Rotational levels of ¹²¹Sb⁷⁹Br up to J = 80

For the ³Σ⁻ state of ¹²¹Sb⁷⁹Br, with electron spin ignored, let ρ = r/(2.514 Å) > 0 be the scaled bond length and z = 1 − 1/ρ. At rotational quantum number J, in cm⁻¹,

H_J = 0.05586(−d²/dρ² + J(J + 1)/ρ²) + V, V = 292900z² − 419000z³ − 284000z⁴ − 947000z⁵ + 29000000z⁶.

The constant B = 0.05586 belongs to the reduced mass 47.75 u. V was fitted to CCSD(T)/def2-TZVPP energies from 2.31 to 2.82 Å (rms error 0.9 cm⁻¹ about its unrounded minimum) and made to keep a single well outside that range; the rounded numbers define H_J.

Bound the lowest eigenvalue E(J) for J ≤ 80, and the rotational constant B₀ = 0.05586⟨1/ρ²⟩ of the J = 0 state. All claims are about this model, not about experiment.

Bounds, including the coefficients of linear ones, the range of B₀'s percentage change and any figure marked "at least", are rounded outwards (lower ones down, upper ones up). Gaps and percentages come from the printed numbers.

By Sturm's theorem V ≥ 233490(z − 0.0002)² − 0.05 for all z < 1. The right side is Kratzer's potential, 233490/ρ² − 466886.6/ρ + 233396.6. Its 1/ρ² term joins the centrifugal one, leaving a Coulomb problem at any J. With g = 233490/0.05586 = 4179914.07 and n = ½ + √(g + (J + ½)²),

E(J) ≥ 233490·0.9998²·(1 − g/n²) − 0.05.

At J = 0, n = 2044.983876 and E ≥ 114.0; at J = 80, n = 2046.568015 and E ≥ 475.0. The curve 234000(z − 0.0004)² − 1, also under V and with its own g = 4189044.04, gives a lower bound β on the next level when n is raised by 1.

Trial functions ρ^p exp(−bρ) have rational moments. For J = 0 take p = 2287.1 and b = 2285, so that (4574.2 − k)⟨zᵏ⁺¹⟩ = (4.2 − 2k)⟨zᵏ⟩ + k⟨zᵏ⁻¹⟩ and ⟨z⟩ = 0.000918, ⟨z²⟩ = 0.000219107, ⟨z³⟩ = 4.112×10⁻⁷, ⟨z⁴⟩ = 1.44×10⁻⁷, ⟨z⁵⟩ = 2.40×10⁻¹⁰ and ⟨z⁶⟩ = 1.57×10⁻¹⁰. The kinetic energy is 0.05586·2285²/4573.2 = 63.7754 and ⟨V⟩ = 64.1764 − 0.1723 − 0.0408 − 0.0002 + 0.0045. The sum ε, rounded up below, is an upper bound, and with the variance σ² Temple's lower bound is ε − σ²/(β − ε).

J | Kratzer's bound | p | b | ε | σ² | β | Temple's bound
0 | 114.0 | 2287.1 | 2285 | 127.744 | 11.1 | 341.3 | 127.690
20 | 137.5 | 2287.3 | 2285 | 151.165 | 11.1 | 364.7 | 151.112
40 | 205.5 | 2286.8 | 2284 | 219.179 | 11.1 | 432.6 | 219.126
60 | 318.1 | 2283.7 | 2280 | 331.722 | 11.2 | 545 | 331.668
80 | 475.0 | 2284.9 | 2280 | 488.690 | 11.1 | 701.6 | 488.637

At J = 80 the gap between the bounds, relative to the rotational energy 360.9, is 3.8% with Kratzer's curve (200 ms) and 0.015% with Temple's (70 ms, given β). Mixing in the powers ρ^(p−2) to ρ^(p+2) gives [488.674978, 488.674995], or 4.7×10⁻⁶% (4 ms, given β, p and b), and with ρ^(p−4) to ρ^(p+4) the gap is 2.8×10⁻⁷% (6 ms). Those nine functions give 127.728522 ≤ E(0) ≤ 127.728523, 151.150382 ≤ E(20) ≤ 151.150383, 219.163951 ≤ E(40) ≤ 219.163952, 331.706692 ≤ E(60) ≤ 331.706693 and 488.674992 ≤ E(80) ≤ 488.674993.

H_J is linear in λ = J(J + 1), so E is a minimum of linear functions and concave in λ. It lies above the chord from λ = 0 to 6480, and below the line given by the J = 0 trial function, whose ⟨1/ρ²⟩ is 4570²/(4574.2·4573.2). For all 81 values of J at once,

127.728 + 0.0557016λ ≤ E(J) ≤ 127.744 + 0.0557697λ.

At J = 40 (λ = 1640) this reads 219.078624 ≤ E ≤ 219.206308. The chord loses 0.085 there, against 14 for Kratzer's curve.

B₀ is the slope at λ = 0, so it lies between the slopes of the chords on either side. The operator is just as well defined for the unphysical λ = ±¼. Thirteen functions give E ≥ 127.71457981713 at λ = −¼, E ≤ 127.72852252207 at 0 and E ≥ 127.74246522566 at ¼, so 0.0557708143 ≤ B₀ ≤ 0.0557708198. Zero-point motion thus changes the rotational constant of ¹²¹Sb⁷⁹Br by −0.1597% to −0.1596%. Dunham's first-order estimate, with ω = 2√(0.05586·292900) and a₁ = −419000/292900 − 2, is B + 3B²(1 + a₁)/ω = 0.055771063, too high by at least 2.4×10⁻⁷.

Concavity also makes the rigid rotor E(0) + B₀λ an upper bound. Its certified excess, beside the usual centrifugal estimate (0.05586²/292900)λ², is:

J | excess | estimate
20 | [0.0018810, 0.0018854] | 0.00187923
40 | [0.028705, 0.028717] | 0.0286530
60 | [0.143009, 0.143032] | 0.142707
80 | [0.448405, 0.448444] | 0.44733

At J = 80 the estimate is too low by at least 0.0010.

Gaps and ratios use the printed bounds unless stated. Intermediate decimals and uncertified values are each rounded from full precision.